Weighted clusters for the spin-1/2 Heisenberg model on the stacked maple-leaf lattice, J = (1, 1, 1, 1)

Spins 1/2 sit on the infinite stacked maple-leaf lattice (identical layers directly above each other). Its 3D cell has six sites (A1 to A6), and A4(0,−1,0) is A4 shifted by (0,−1,0) cells. Each cell's 21 bonds form four symmetry classes:
class 1, J₁ = 1: A1–A2, A1–A5, A2–A5, A3–A4, A3–A6, A4–A6 (in a layer, making triangles)
class 2, J₂ = 1: A1–A4(0,−1,0), A2–A6, A3–A5(−1,0,0) (in a layer, making dimers)
class 3, J₃ = 1: A1–A3(1,0,0), A1–A6(0,−1,0), A2–A3, A2–A4(0,−1,0), A4–A5(−1,0,0), A5–A6 (in a layer, making hexagons)
class 4, J₄ = 1: A1–A1(0,0,1), A2–A2(0,0,1), A3–A3(0,0,1), A4–A4(0,0,1), A5–A5(0,0,1), A6–A6(0,0,1) (between layers, making chains)
H = Σ J Sᵢ·Sⱼ counts each bond once, with ħ = 1. Bound the ground-state energy per site, e.

Bounds are rounded outwards (lower ones down, upper ones up). Unless stated otherwise, gaps and percentages come from the printed numbers.

Let c₁, c₂, c₃, c₄ be the means of ⟨S·S⟩ over each class. Then e = c₁ + 0.5 c₂ + c₃ + c₄. Adding angular momenta shows 2c₁ + c₂ + 2c₃ + 2c₄ ≥ −9/4 on a seven-arm star (A1, A2, A5, A1(0,0,1), A1(0,0,−1), A3(1,0,0), A4(0,−1,0), A6(0,−1,0)). Multiplying by 0.5 gives e ≥ −1.1250.

Any state bounds e from above. These repeat a unit along the given cell vectors, perhaps with commuting or disjoint gates on top, so that interval arithmetic can evaluate them on the infinite lattice.
optimized unit | repeated by | e ≤
24 unentangled spins | (1,2,0) (1,0,1) (0,0,2) | −0.5780
24 spins with 84 commuting gates exp(−iθSᶻSᶻ), one a bond, in local axes | (1,2,0) (1,0,1) (0,0,2) | −0.7178
one 16-site and one 8-site cluster | (1,2,0) (1,0,1) (0,0,2) | −0.6673
one 16-site and one 8-site cluster joined by four 4-site, two 3-site and one 2-site gate | (1,2,−1) (1,0,1) (0,0,2) | −0.7010

For Anderson's cluster bound, spread one cell's total couplings, 6 for c₁, 3 for c₂, 6 for c₃ and 6 for c₄, over the matching terms in a cluster, to make an operator W. Averaged over its symmetry copies, ⟨W⟩ = 6e in the ground state, so e ≥ λ/6 for its lowest eigenvalue λ. The weights can be tuned, and other terms added with weights that cancel over equivalent places, since neither changes that average. These are six of 50 clusters tried with tuned weights, each the best trade-off of bound and simplicity in its size range, except IV, picked as a weaker contrast:
I, A1 with six of its seven neighbours: A1, A3(1,0,0), A5, A2, A6(0,−1,0), A1(0,0,1), A1(0,0,−1)
II, A1 with its seven neighbours and one further site: A1, A3(1,0,0), A5, A2, A4(0,−1,0), A6(0,−1,0), A6, A1(0,0,1), A1(0,0,−1)
III, a class-1 triangle with eight of its twelve neighbours: A1, A2, A5, A3(1,0,0), A4(0,−1,0), A6, A6(0,−1,0), A1(0,0,1), A1(0,0,−1), A2(0,0,1), A2(0,0,−1)
IV, a square with eight of its 16 neighbours: A1, A1(0,0,1), A4(0,−1,1), A4(0,−1,0), A2, A2(0,0,1), A6(0,−1,0), A6(0,−1,1), A5, A3(0,−1,0), A5(0,0,1), A3(0,−1,1)
V, a class-1 bond with its ten neighbours and one further site: A1, A2, A4(0,−1,0), A5, A6(0,−1,0), A3(1,0,0), A6, A3, A1(0,0,1), A1(0,0,−1), A2(0,0,1), A2(0,0,−1), A4
VI, a class-2 bond with its ten neighbours and four further sites: A1, A4(0,−1,0), A2, A6(0,−1,0), A5, A3(0,−1,0), A3(1,0,0), A5(−1,−1,0), A1(0,0,1), A1(0,0,−1), A4(0,−1,1), A4(0,−1,−1), A2(0,0,1), A2(0,0,−1), A6(0,−1,1), A6(0,−1,−1)

The table has certified lower bounds on e, with the number of free weights in brackets. The gap is from a row's best bound to the best trial state's energy, relative to that energy's magnitude, 0.7178.
cluster | sites | bonds by class | equal weights | tuned weights | added pair terms | added four-site terms | gap | seconds
I | 7 | 3+1+2+2 | −1.1529 | −0.9302 (3) | −0.9044 (5) | none free | 26% | 0.1
II | 9 | 4+3+4+2 | −1.0562 | −0.8700 (8) | −0.8659 (14) | −0.8525 (44) | 19% | 0.8
III | 11 | 6+3+4+4 | −1.1007 | −0.8633 (10) | −0.8531 (22) | −0.8475 (145) | 18% | 23
IV | 12 | 12+2+4+6 | −1.1906 | −1.0528 (4) | −1.0517 (6) | −1.0450 (24) | 46% | 1
V | 13 | 9+3+5+4 | −1.0326 | −0.8539 (14) | −0.8446 (34) | not run | 18% | 6
VI | 16 | 10+5+8+8 | −1.0082 | −0.8507 (8) | −0.8462 (17) | not run | 18% | 20
On V, tuned weights close 57% of the gap from −1.0326 and added pair terms 3.0%. The 11 sites of III beat the 12 of IV by 0.1975.

Number the sites of V from 1 to 13. Each row's terms share its weight evenly.
for | terms | equal weight | mean in a ground state of that W | tuned weight
c₁ | 1–2 | 2/3 | −0.183 | 2.34
c₁ | 1–4 | 2/3 | 0.011 | 1.75
c₁ | 2–4 | 2/3 | 0.014 | 1.07
c₁ | 3–5 | 2/3 | −0.589 | 0.52
c₁ | 7–8 | 2/3 | 0.048 | 0.36
c₁ | 7–13 | 2/3 | −0.099 | 0.01
c₁ | 8–13 | 2/3 | −0.640 | 0
c₁ | 9–11, 10–12 | 4/3 | −0.444 | −0.05
c₂ | 1–3 | 1 | 0.149 | 1.69
c₂ | 2–7 | 1 | −0.072 | 0.7
c₂ | 4–6 | 1 | −0.353 | 0.61
c₃ | 1–5 | 1.2 | −0.234 | 1.64
c₃ | 1–6 | 1.2 | −0.207 | 1.67
c₃ | 2–3 | 1.2 | −0.301 | 1.43
c₃ | 2–8 | 1.2 | −0.252 | 1.13
c₃ | 4–7 | 1.2 | −0.579 | 0.13
c₄ | 1–9, 1–10 | 3 | −0.429 | 3.55
c₄ | 2–11, 2–12 | 3 | −0.398 | 2.45
Equal weights let c₁ be −0.640 on 8–13 but 0.048 on the equivalent 7–8. Tuning gives these two terms the weights 0 and 0.36, and both means become −0.160 in a mixture of the tuned W's lowest states. For total Sᶻ = 1/2, 3/2, 5/2, 7/2, 9/2, W's lowest levels are −5.1245, −5.1245, −5.1245, −5.0733, −4.9914, and no other sector goes below the least of them. With these rounded weights, interval Cholesky factorization proves W ≥ −5.1245, so e ≥ −0.8541. The table's −0.8539 comes from a separate certificate, with the weights tuned to seven decimals.

That optimum still tells apart operators that the lattice makes equivalent. Added terms equalize the sets (a), (b) and (c) in turn, each the best of up to four tried, using eight of the 20 further free weights.
set | added terms | mean just before its turn | weight
(a) | S·S on 3–6 | −0.106 | 0.05
(a) | S·S on 3–7 | −0.114 | 0.19
(a) | S·S on 6–7 | −0.193 | −0.24
(b) | S·S on 3–11, 3–12 | 0.201 | −1.53
(b) | S·S on 5–9, 5–10 | 0.221 | 1.04
(b) | S·S on 6–9, 6–10 | 0.214 | −0.19
(b) | S·S on 8–11, 8–12 | 0.218 | 0.68
(c) | S·S on 1–7 | 0.176 | −0.32
(c) | S·S on 2–6 | 0.192 | −0.08
(c) | S·S on 2–13 | 0.144 | −0.09
(c) | S·S on 3–4 | 0.216 | 0.49
The 18 earlier weights are now 2.46, 1.63, 1.22, 0.24, 0.17, 0.03, −0.03, 0.28, 1.93, 0.6, 0.47, 1.74, 1.71, 1.36, 1.14, 0.05, 3.53, 2.47. With this rounding, W ≥ −5.0894, so e ≥ −0.8483, a gain of 0.0058. With unrounded weights, the three steps bring 18%, 49% and 33% of the gain. The table's −0.8446 comes from a separate certificate, with all 34 free weights tuned to seven decimals.

The best lower bound is the table's entry for V with added pair terms, whose certificate isn't printed. So −0.8446 ≤ e ≤ −0.7178, which is 0.1398 to 0.2666 below the unentangled state's −0.5780. Diagonalizing 18 sites with periods (1,1,−1) (1,0,1) (0,1,1) gives an uncertified −0.6938, which the upper bound rules out for the infinite lattice.
uncertified mean | optimum of cluster V | best trial state | difference × coefficient in e
c₁ | −0.1607 | −0.1388 | 0.0219
c₂ | −0.0284 | 0.0044 | 0.0164
c₃ | −0.3044 | −0.2677 | 0.0367
c₄ | −0.3653 | −0.3137 | 0.0516
The last column adds up to 0.1266, which differs from cluster V's gap of 0.1268 owing to rounding.

Retuning cluster V, without added terms, at other values of J₂ gives these bounds, beside its uncertified means:
J₂ | e ≥ | c₁ | c₂ | c₃ | c₄
0.25 | −0.8656 | −0.17 | 0.10 | −0.35 | −0.36
0.5 | −0.8561 | −0.17 | 0.06 | −0.34 | −0.36
0.75 | −0.8518 | −0.16 | 0.01 | −0.33 | −0.37
1.25 | −0.8632 | −0.16 | −0.11 | −0.26 | −0.38
1.5 | −0.8810 | −0.15 | −0.18 | −0.22 | −0.38
2 | −0.9526 | −0.09 | −0.41 | −0.10 | −0.35
Used as a trial state at another J₂, the original ground state has energy e + (0.5 c₂)(J₂ − 1), which can't be below that row's bound. Since e ≤ −0.7178, J₂ = 2 gives c₂ ≥ (−0.9526 + 0.7178)/0.5 ≥ −0.470.